TM gap above band 2 of a centred rectangular photonic crystal of square rods, with plane group cm

Light in the plane of an infinite crystal obeys −∇²E = (2πν)² εE, for the field perpendicular to the plane, where ν is 1 over the vacuum wavelength. The cell is spanned by perpendicular vectors of lengths 1 and 0.8, with the extra translation (1/2, 1/2). With centres in fractional coordinates, ε = 9 in squares of side 0.12 (parallel to the axes) centred at (1/4, 1/4) and (1/4, 3/4); ε = 9 in a square of side 0.06 (parallel to the axes) centred at (0, 0.85); and ε = 1 elsewhere. Bound max ν₂(k) and min ν₃(k) over the Brillouin zone.

Bounds, including that on |k|, are rounded outwards (lower ones down, upper ones up). So are the percentages that bound gap/midgap, which come from the printed bounds on ν.

Wave vectors are listed in the reciprocal basis, so exp(2πi G·r) is periodic for integers G = (h, j) with h + j even, and |G|² = h² + 1.5625j². The squares fill f = 4×0.12²/0.8 ≈ 0.07200 and 2×0.06²/0.8 ≈ 0.009000 of the cell. So ε has mean 1.648 and Fourier coefficients 8 × Σ f F S, where F is the product of sin x/x at x = π × side × each Cartesian component of G, and S is the mean of exp(−2πi G·r) over the centres. These are the first few, with each entry calculated from unrounded values:

G | G² | F | S | coefficient
(1, 1) | 2.5625 | 0.941, 0.985 | 0, 0.588 + 0.809i | 0.042 + 0.057i
(2, 0) | 4 | 0.908, 0.976 | −1, 1 | −0.453
(0, 2) | 6.25 | 0.858, 0.963 | −1, −0.309 + 0.951i | −0.516 + 0.066i
(2, 2) | 10.25 | 0.779, 0.941 | 1, −0.309 + 0.951i | 0.428 + 0.064i
(3, 1) | 10.5625 | 0.771, 0.939 | 0, 0.588 + 0.809i | 0.040 + 0.055i
(1, 3) | 15.0625 | 0.682, 0.913 | 0, −0.951 + 0.309i | −0.063 + 0.020i
(4, 0) | 16 | 0.662, 0.908 | 1, 1 | 0.447

Write [g] for a function's matrix in the kept plane waves. Ritz's method, with [ε], gives upper bounds. By Cauchy–Schwarz, multiplication by a positive g is at least the operator that is [1/g]⁻¹ on those waves and 0 on the rest. Apply that to g = c − ε, with a constant c > 9. The omitted waves then decouple and see ε = c. So replacing [ε] by c − [1/g]⁻¹ gives lower bounds, so long as each omitted wave has |k + G|² ≥ cν².

For example, at k = (1/2, 1/2) keep the two waves with |k + G|² = 41/64, the next having 169/64. The better standing wave puts 0.0810 + 0.0089 of its square in the squares, so its Ritz value is ν² ≈ (41/64)/(0.0899×9 + 0.9101×1), and ν₁ ≤ 0.611. For ν = 0.462, c ≈ 12.37, and the replacement's larger eigenvalue is c − 1/(0.0899×0.29674 + 0.9101×0.087951) ≈ 3.000, at most |k|²/ν² ≈ 3.001. So ν₁ ≥ 0.462 there.

Symmetry and time reversal leave 1/4 of the zone, a quadrilateral with corners Γ = (0, 0), (1, 0), (1, 9/50) and (0, 41/50). There |k| ≤ 1.025, so c = (least omitted |G| − 1.025)²/1.26², rounded down, serves up to ν = 1.26. Where a coarse search puts the edges:

waves | next G² | c | ν₂ at Γ | ν₃ at (1, 0) | time
17 | 15.0625 | 5.13 | ≤ 0.882, no lower bound | ≤ 0.907, no lower bound | 5 ms
41 | 36 | 15.5 | [0.798, 0.850] | [0.840, 0.901] | 13 ms
131 | 104 | 53 | [0.8374, 0.8445] | [0.8897, 0.8956] | 88 ms
349 | 281 | 156 | [0.8425, 0.8438] | [0.89381, 0.89482] | 1.1 s

With 349 waves, the symmetry points and corners have:

k | vacuum ν² | ν₂ | ν₃
Γ | 0, 41/16 (×4) | [0.842, 0.844] | [1.177, 1.181]
(1/2, 1/2) | 0.64 (×2), 2.64 (×2) | [0.598, 0.600] | [1.107, 1.110]
(1, 0) | 1 (×2), 25/16 (×2) | [0.764, 0.766] | [0.893, 0.895]
(1, 9/50) | 1.05 (×3) | [0.711, 0.713] | [0.914, 0.916]

The quadratic form is convex in k. So on a triangle, the top Ritz value in the centre's two lowest states is greatest at a corner, and bounds ν₂ from above. Five triangles give ν₂ ≤ 0.9324:

corners | its ν there
Γ, (1/2, 9/100), (1/2, 1/2) | 0.9297, 0.8037, 0.6926
Γ, (1/2, 1/2), (0, 41/100) | 0.9258, 0.6988, 0.7843
Γ, (1, 0), (1, 9/50) | 0.9324, 0.7784, 0.7500
(0, 41/100), (1/2, 1/2), (0, 41/50) | 0.8085, 0.6396, 0.7443
(1/2, 9/100), (1, 9/50), (1/2, 1/2) | 0.8336, 0.7373, 0.6179

For ν₃, take the lower-bound form, replace it by its tangent in k at the centre, and add a large penalty, of rank two, on its own two lowest states there. The least eigenvalue is then at most ν₃², and concave in k, so it's least at a corner. Five triangles give ν₃ ≥ 0.7915, as the worst cell keeps the better bound that the same test gave on a larger cell, from which it was cut:

corners | its ν there | bound kept from a larger cell
Γ, (1/2, 9/100), (1/2, 1/2) | 1.1384, 1.0693, 1.0426 | –
Γ, (1/2, 1/2), (0, 41/50) | 1.1094, 1.0584, 0.7924 | –
Γ, (1, 0), (1/2, 9/100) | 1.1204, 0.7196, 1.0785 | 0.7915 on Γ, (1, 0), (1, 9/50)
(1/2, 9/100), (1, 0), (1, 9/50) | 1.0255, 0.8499, 0.8708 | –
(1/2, 9/100), (1, 9/50), (1/2, 1/2) | 1.0563, 0.8161, 1.0802 | –

Now bisect the worst cell repeatedly, each half keeping its parent's bound if that is better.

triangles | max ν₂ ≤ | min ν₃ ≥ | gap/midgap ≥ | time
2 + 2 | 0.9963 | 0.6312 | not proved | 0.6 s
5 + 5 | 0.9324 | 0.7915 | not proved | 1.8 s
20 + 20 | 0.8483 | 0.8801 | 3.6% | 9.5 s
80 + 80 | 0.8438 | 0.8938 | 5.7% | 37 s

So 0.8438 < ν < 0.8938 has no TM mode. Conversely ν₂ ≥ 0.8425 at Γ and ν₃ ≤ 0.89482 at (1, 0), which encloses both edges and limits the ratio to 6.1%. Before rounding, the cutoff's uncertainty in those two levels makes up nearly all of the enclosures' combined width. Those two Ritz states hold 86% and 29% of their electric energy where ε = 9.

TE modes fill this gap: band 2 runs from below 0.754 at (1/2, 1/2) to above 1.259 at Γ.

With 143 waves and other sizes:

side | max ν₂ | min ν₃
0.09, 0.03 | [0.974, 0.987] | [0.968, 0.973]
0.11, 0.05 | [0.875, 0.886] | [0.919, 0.927]
0.13, 0.07 | [0.799, 0.809] | [0.853, 0.862]
0.15, 0.09 | [0.742, 0.749] | [0.784, 0.792]